Building Bazley's bound for ¹Σ⁺, ³Σ⁺ and ³Π in LiH₂³⁺ (line, R = 2.5 bohr)

Two electrons move in the continuum around fixed nuclei: Li, H(1) and H(2) lie on a line in that order, with spacing R, where R = 2.5. In atomic units Ĥ = h₁ + h₂ + 1/r₁₂, with h = −∇²/2 − 3/r_Li − 1/r_H(1) − 1/r_H(2). Energies omit the nuclear repulsion, 1/2.5 + 3/2.5 + 3/5 = 2.2. The point group is C∞v, of whose rotations about the z axis only multiples of 45° are used to sort the states. In each of the sectors ¹Σ⁺ (totally symmetric), ³Σ⁺ and ³Π (transforming like x), the levels are E₀ ≤ E₁ ≤ …, with each multiplet counted once. Which configurations carry the lower bound on E₀?

Bounds are rounded outwards (lower ones down, upper ones up). Gaps and percentages come from the printed numbers.

The states of h below −0.537 are counted by the eigenvalues above 1 of its Birman–Schwinger kernel. Expanding that in 1950 Sturmians, with a bound on the rest, shows that eigenvalue number 34 is at most 0.984, so there are only 33: 11×σ + 7×π + 3×δ + φ. Gaussian orbitals |i⟩ approximate those, and 5×σ + 2×π more, marked °, allow for correlation. Bounds on their residuals prove h ≥ Σ eᵢ|i⟩⟨i| − 0.537(1 − P), where P projects on all 42. These are the main ones used below, with their radius about the centre of charge, their mean inverse distance from each kind of centre (which shows where they sit) and their e:

orbital | √⟨r²⟩ | ⟨1/r_Li⟩ | ⟨1/r_H(1)⟩ | ⟨1/r_H(2)⟩ | e
1σ | 1.60 | 3.00 | 0.40 | 0.20 | −5.109
2σ | 1.50 | 0.57 | 1.01 | 0.34 | −2.141
1π | 2.15 | 0.76 | 0.40 | 0.21 | −1.702
3σ | 2.75 | 0.46 | 0.57 | 0.69 | −1.596
4σ | 2.9 | 0.78 | 0.30 | 0.18 | −1.577
2π | 2.8 | 0.39 | 0.47 | 0.31 | −1.168
6σ | 3.4 | 0.36 | 0.38 | 0.32 | −1.023
3π | 4.2 | 0.36 | 0.27 | 0.18 | −0.894
4π | 4.0 | 0.30 | 0.32 | 0.35 | −0.829
7σ | 5.0 | 0.37 | 0.20 | 0.14 | −0.819
11σ | 6.0 | 0.22 | 0.22 | 0.25 | −0.602
6π | 6.8 | 0.22 | 0.18 | 0.14 | −0.557
12σ° | 3.2 | 0.96 | 0.44 | 0.27 | −0.416
13σ° | 2.8 | 1.40 | 0.76 | 0.48 | −0.309
8π° | 2.6 | 1.40 | 0.38 | 0.20 | −0.289
9π° | 3.4 | 0.76 | 0.41 | 0.20 | −0.074
16σ° | 2.4 | 2.29 | 0.66 | 0.35 | 0.195

Without repulsion a configuration has its bare energy, the sum of its e. A state with an electron outside P is only known to lie above −5.109 − 0.537 = −5.646, a ceiling on every bound from these orbitals. Bazley's projection restores part of the repulsion: by Cauchy–Schwarz, 1/r₁₂ is at least the operator that is (Q r₁₂ Q)⁻¹ on a set Q of configurations and 0 elsewhere, so that replacement lowers every level. A bound is set either by an eigenvalue of the matrix inside Q or by something left outside. Q starts from the lowest configuration. Each later step adds the lowest one outside if that holds the bound down, and otherwise the one that gains most at that step. The first few give a certificate: with their bare energies D on a diagonal and a rounded matrix M ≥ Q r₁₂ Q, completing squares in D + M⁻¹ − x leaves as many negative ones as there are eigenvalues below x. That is done with the exact M⁻¹ and shown rounded, without terms under 0.0005, and rounding M and x can leave it a little below the table's row for the same configurations. The conclusions use each table's last row, and not these short certificates.

¹Σ⁺ has 16·17/2 (σ⊗σ) + 9·10/2 (π⊗π) + 3·4/2 (δ⊗δ) + 1·2/2 (φ⊗φ) = 188 configurations. From above, 128 correlated Gaussians give −8.4844, which leaves 1.7336 to recover from bare (1σ)².

added to Q | its bare energy | bound set by | E₀ ≥ | recovered
(1σ)² | −5.109 − 5.109 = −10.218 | Q's matrix | −8.846 | 79.1%
1σ 4σ | −5.109 − 1.577 = −6.686 | Q's matrix | −8.820 | 80.6%
1σ 16σ° | −5.109 + 0.195 = −4.914 | Q's matrix | −8.803 | 81.6%
1σ 13σ° | −5.109 − 0.309 = −5.418 | Q's matrix | −8.785 | 82.7%
1σ 2σ | −5.109 − 2.141 = −7.250 | Q's matrix | −8.774 | 83.3%
1σ 7σ | −5.109 − 0.819 = −5.928 | Q's matrix | −8.764 | 83.9%
1σ 12σ° | −5.109 − 0.416 = −5.525 | Q's matrix | −8.748 | 84.8%
all 188 |  | Q's matrix | −8.642 | 90.9%

For the first three, with x = −8.806:

rows of M | rows of M⁻¹, to four decimals | diagonal of D + M⁻¹ − x
0.730  −0.180  −0.127 | 1.4232  0.1407  0.1071 | 0.0112
−0.180  1.909  −0.116 | 0.1407  0.5398  0.0437 | 2.6598
−0.127  −0.116  1.840 | 0.1071  0.0437  0.5536 | 4.4456

The quadratic form is about 4.446(v₃ + 0.024v₁ + 0.010v₂)² + 2.659(v₂ + 0.053v₁)² + 0.0013v₁². Outside Q nothing is below 1σ 2σ at −7.250, so E₀ ≥ −8.806, against the table's −8.803.

³Σ⁺ has 16·15/2 (σ⊗σ) + 9·8/2 (π⊗π) + 3·2/2 (δ⊗δ) = 159 configurations. From above, 256 correlated Gaussians give −6.7799, which leaves 0.4701 to recover from bare 1σ 2σ.

added to Q | its bare energy | bound set by | E₀ ≥ | recovered
1σ 2σ | −5.109 − 2.141 = −7.250 | Q's matrix | −6.815 | 92.5%
1σ 3σ | −5.109 − 1.596 = −6.705 | Q's matrix | −6.809 | 93.8%
1σ 6σ | −5.109 − 1.023 = −6.132 | Q's matrix | −6.805 | 94.7%
2σ 4σ | −2.141 − 1.577 = −3.718 | Q's matrix | −6.804 | 94.9%
2σ 3σ | −2.141 − 1.596 = −3.737 | Q's matrix | −6.803 | 95.1%
1σ 16σ° | −5.109 + 0.195 = −4.914 | Q's matrix | −6.802 | 95.3%
1σ 11σ | −5.109 − 0.602 = −5.711 | Q's matrix | −6.801 | 95.5%
all 159 |  | Q's matrix | −6.791 | 97.6%

For the first three, with x = −6.808:

rows of M | rows of M⁻¹, to four decimals | diagonal of D + M⁻¹ − x
2.31  −0.69  −0.30 | 0.4676  0.0968  0.0450 | 0.0256
−0.69  3.47  −0.29 | 0.0968  0.3101  0.0318 | 0.4131
−0.30  −0.29  3.74 | 0.0450  0.0318  0.2735 | 0.9495

The quadratic form is about 0.949(v₃ + 0.047v₁ + 0.033v₂)² + 0.412(v₂ + 0.231v₁)² + 0.0015v₁². Outside Q nothing is below 1σ 4σ at −6.686, so E₀ ≥ −6.808, against the table's −6.805.

³Π has 16·9 (σ⊗π) + 9·3 (π⊗δ) + 3·1 (δ⊗φ) = 174 configurations. From above, 256 correlated Gaussians give −6.1997, which leaves 0.6113 to recover from bare 1σ 1π.

added to Q | its bare energy | bound set by | E₀ ≥ | recovered
1σ 1π | −5.109 − 1.702 = −6.811 | 1σ 2π | −6.277 | 87.4%
1σ 2π | −5.109 − 1.168 = −6.277 | Q's matrix | −6.249 | 91.9%
1σ 3π | −5.109 − 0.894 = −6.003 | Q's matrix | −6.243 | 92.9%
1σ 8π° | −5.109 − 0.289 = −5.398 | Q's matrix | −6.240 | 93.4%
1π 4σ | −1.702 − 1.577 = −3.279 | Q's matrix | −6.238 | 93.7%
1σ 9π° | −5.109 − 0.074 = −5.183 | Q's matrix | −6.235 | 94.2%
1σ 6π | −5.109 − 0.557 = −5.666 | Q's matrix | −6.232 | 94.7%
all 174 |  | Q's matrix | −6.216 | 97.3%

For the first three, with x = −6.244:

rows of M | rows of M⁻¹, to four decimals | diagonal of D + M⁻¹ − x
1.775  −0.384  0.395 | 0.5897  0.0623  −0.0576 | 0.0227
−0.384  3.263  −0.403 | 0.0623  0.3173  0.0286 | 0.2843
0.395  −0.403  3.606 | −0.0576  0.0286  0.2868 | 0.5278

The quadratic form is about 0.528(v₃ − 0.109v₁ + 0.054v₂)² + 0.283(v₂ + 0.231v₁)² + 0.0013v₁². Outside Q nothing is below 1σ 4π at −5.938, so E₀ ≥ −6.244, against the table's −6.243.

Taking out of the full Q every configuration with an orbital of one symmetry lowers the bounds by:

orbitals | ¹Σ⁺ | ³Σ⁺ | ³Π
σ | 1.576 (to bare (1σ)²) | 0.459 (to bare 1σ 2σ) | 0.595 (to bare 1σ 1π)
π | 0.035 | 0.002 | 0.595 (to bare 1σ 1π)
δ | under 0.001 | under 0.001 | 0.002
φ | under 0.001 | unused | under 0.001

The full bounds took 28 s. In the vector that attains each (uncertified), the slack comes from the projected repulsion and from replacing h by e. Those two parts reach from the unrounded bound up to that vector's own true energy, and so need not add up to the gap to the Gaussians' upper bound. That gap is also given relative to the ionization energy (the ion's ground energy, from a separate trial function, less this level's upper bound: −5.101 + 8.484 = 3.383 for ¹Σ⁺, −5.101 + 6.779 = 1.678 for ³Σ⁺, −5.101 + 6.199 = 1.098 for ³Π).

sector | leading weights | true − projected repulsion | ⟨h₁ + h₂⟩ − bare | gap
¹Σ⁺ | (1σ)² 0.979, 1σ 4σ 0.0071, 1σ 2σ 0.0040 | 1.6364 − 1.4899 = 0.1465 | 0.0312 | 0.1576 (4.7%)
³Σ⁺ | 1σ 2σ 0.927, 1σ 3σ 0.068, 1σ 6σ 0.0026 | 0.4173 − 0.4158 = 0.0015 | 0.0099 | 0.0111 (0.66%)
³Π | 1σ 1π 0.884, 1σ 2π 0.081, 1σ 3π 0.025 | 0.5266 − 0.5186 = 0.0080 | 0.0141 | 0.0163 (1.5%)